How a Zeeman field on O6 polarizes the rest of cyclobutenedione

Cyclobutenedione, C₄H₂O₂, is the planar ring C(O)–C(O)–CH–CH, numbered 1 to 4 in that order, with O5 on C1 and O6 on C2. The ring atoms lie on a circle in the yz plane, with z pointing from its centre to the middle of C1–C2 and numbers increasing from +z towards +y, and outside bonds are radial. Its bonds, and their symmetric copies, are C1–C2 = 1.58, C2–C3 = 1.51, C3–C4 = 1.36, C1–O5 = 1.19 and C–H = 1.09 Å. Ĥ is the Coulomb Hamiltonian of 6 π electrons (36 more are frozen) in 6 orbitals: π₁² π₂² π₃² of Hartree–Fock (RHF) in cc-pVDZ, and the 3 virtual π combinations closest to the STO-3G space. Its rounded integrals define a finite-basis problem, not the continuum one. Energies are in Eh, with totals counted from E(RHF) = −302.320 Eh. The Fock levels are π₁ −0.612 (23% each on C1 and C2), π₂ −0.539 (34% each on O5 and O6), π₃ −0.425 (37% each on C3 and C4), π₄ 0.151 (33% each on C3 and C4), π₅ 0.177 (27% each on C1 and C2) and π₆ 0.392 (25% each on C1 and C2). Percentages are uncertified weights of orbitals on atoms and, below, of vectors in excitations i → a of the RHF determinant (only the largest are listed).

ψ is the lowest of 92 ¹A₁ states (in C₂v), with energy E₀. Let O_b be the π spin S_z on atom b, in Löwdin-orthogonalized projections of the valence STO-3G functions. Adding −εO_a to Ĥ, where a is O6, changes ⟨O_b⟩ by εR_b to first order. Bound R_b, first when b is C1. Bounds are rounded outwards. Widths are taken from the printed bounds; other table entries, intermediate steps and diagnostics use unrounded values.

As an exception, the self-response's ratio to the uncoupled one comes from the printed numbers. Its range is rounded outwards.

R_b = 2⟨f|K⁻¹|g⟩, where K = Ĥ − E₀, and f and g are O_aψ and O_bψ, both triplets. An untimed diagonalization, then verified, supplies ψ and the gap in K ⪰ Δ for each symmetry in which f has a part:
symmetry | states | lowest state | Δ | f consists of | ‖f‖ | ‖g‖ | ⟨f, g⟩
³A₁ | 90 | 37% π₃ → π₅ | 0.254 | 30% π₁ → π₅ and 24% π₂ → π₆ | 0.275 | 0.2732 | −0.069
³B₂ | 99 | 81% π₃ → π₄ | 0.198 | 52% π₂ → π₅ and 14% π₁ → π₆ | 0.2768 | 0.2801 | 0.07

For any x and y, with residuals r = f − Kx and s = g − Ky, J = ⟨f, y⟩ + ⟨x, s⟩ is off by ⟨r|K⁻¹|s⟩. As ‖2K⁻¹ − 1/Δ‖ ≤ 1/Δ, R_b lies in 2J + (⟨r, s⟩ ± ‖r‖‖s‖)/Δ, summed over symmetries (Barnsley–Robinson). With x = y = 0 this is (−0.06903 ± 0.2750×0.2732)/0.254 + (0.06999 ± 0.2768×0.2801)/0.198 ≈ [−0.61, 0.77]. Taking x = f/ω, with f's mean excitation energy ω = 0.273 and 0.269, and y likewise, gives 0.0177 + (−0.005691 ± 0.07141×0.08918)/0.254 + (0.006835 ± 0.07273×0.1362)/0.198 ≈ [−0.05, 0.11]. Later rows make J stationary in larger spaces: the span of O_cψ over all atoms c, or excitations of the determinant. Widths are relative to the uncertified R_b = 0.0202.
x and y | dimension | ms | 2J | centre shift | ± | R_b | relative width | R_a
x = y = 0 | 0 | 0.5 | 0 | 0.082 | 0.687 | [−0.61, 0.77] | 6830% | [0.00, 1.37]
x ∝ f, y ∝ g | 2 | 0.5 | 0.018 | 0.012 | 0.075 | [−0.05, 0.11] | 792% | [1.122, 1.217]
span of all O_cψ | 5 | 0.7 | 0.0205 | 0.0024 | 0.0273 | [−0.005, 0.051] | 277% | [1.147, 1.197]
singles | 9 | 0.6 | 0.012 | 0.072 | 0.496 | [−0.42, 0.58] | 4950% | [0.90, 1.98]
up to doubles | 54 | 0.6 | 0.012 | 0.072 | 0.483 | [−0.40, 0.57] | 4800% | [0.92, 1.97]
up to triples | 135 | 0.6 | 0.0198 | 0.0053 | 0.032 | [−0.007, 0.058] | 322% | [1.154, 1.224]
up to quadruples | 180 | 0.8 | 0.0198 | 0.0049 | 0.0248 | [−0.001, 0.050] | 252% | [1.156, 1.210]

The 5 vectors made from the correlated ψ give an interval 17 times narrower than the 54 excitations of the determinant.

For all atoms, beside the uncertified sum over uncoupled RHF orbitals:
b | bonds from O6 | ⟨f, g⟩ | uncoupled | x ∝ f, y ∝ g | span of all O_cψ | up to quadruples | first of all the trial spaces to fix the sign
O6 | 0 | 0.1523 | 0.294 | [1.122, 1.217] | [1.147, 1.197] | [1.156, 1.210] | x ∝ f, y ∝ g
C2 | 1 | −0.1390 | −0.248 | [−1.11, −0.95] | [−1.054, −0.999] | [−1.062, −1.011] | x ∝ f, y ∝ g
C1 | 2 | 0.0010 | 0.001 | [−0.05, 0.11] | [−0.005, 0.051] | [−0.001, 0.050] | never
C3 | 2 | 0.0044 | −0.002 | [0.04, 0.20] | [0.094, 0.155] | [0.104, 0.161] | x ∝ f, y ∝ g
C4 | 3 | −0.0176 | −0.045 | [−0.34, −0.19] | [−0.300, −0.239] | [−0.307, −0.250] | x ∝ f, y ∝ g
O5 | 3 | −0.0010 | −0.0004 | [−0.070, 0.025] | [−0.048, 0.003] | [−0.052, 0.001] | never

The uncoupled estimate has the wrong sign at C3. By the best bounds on R_a, the self-response is 3.93 to 4.08 times the uncoupled one.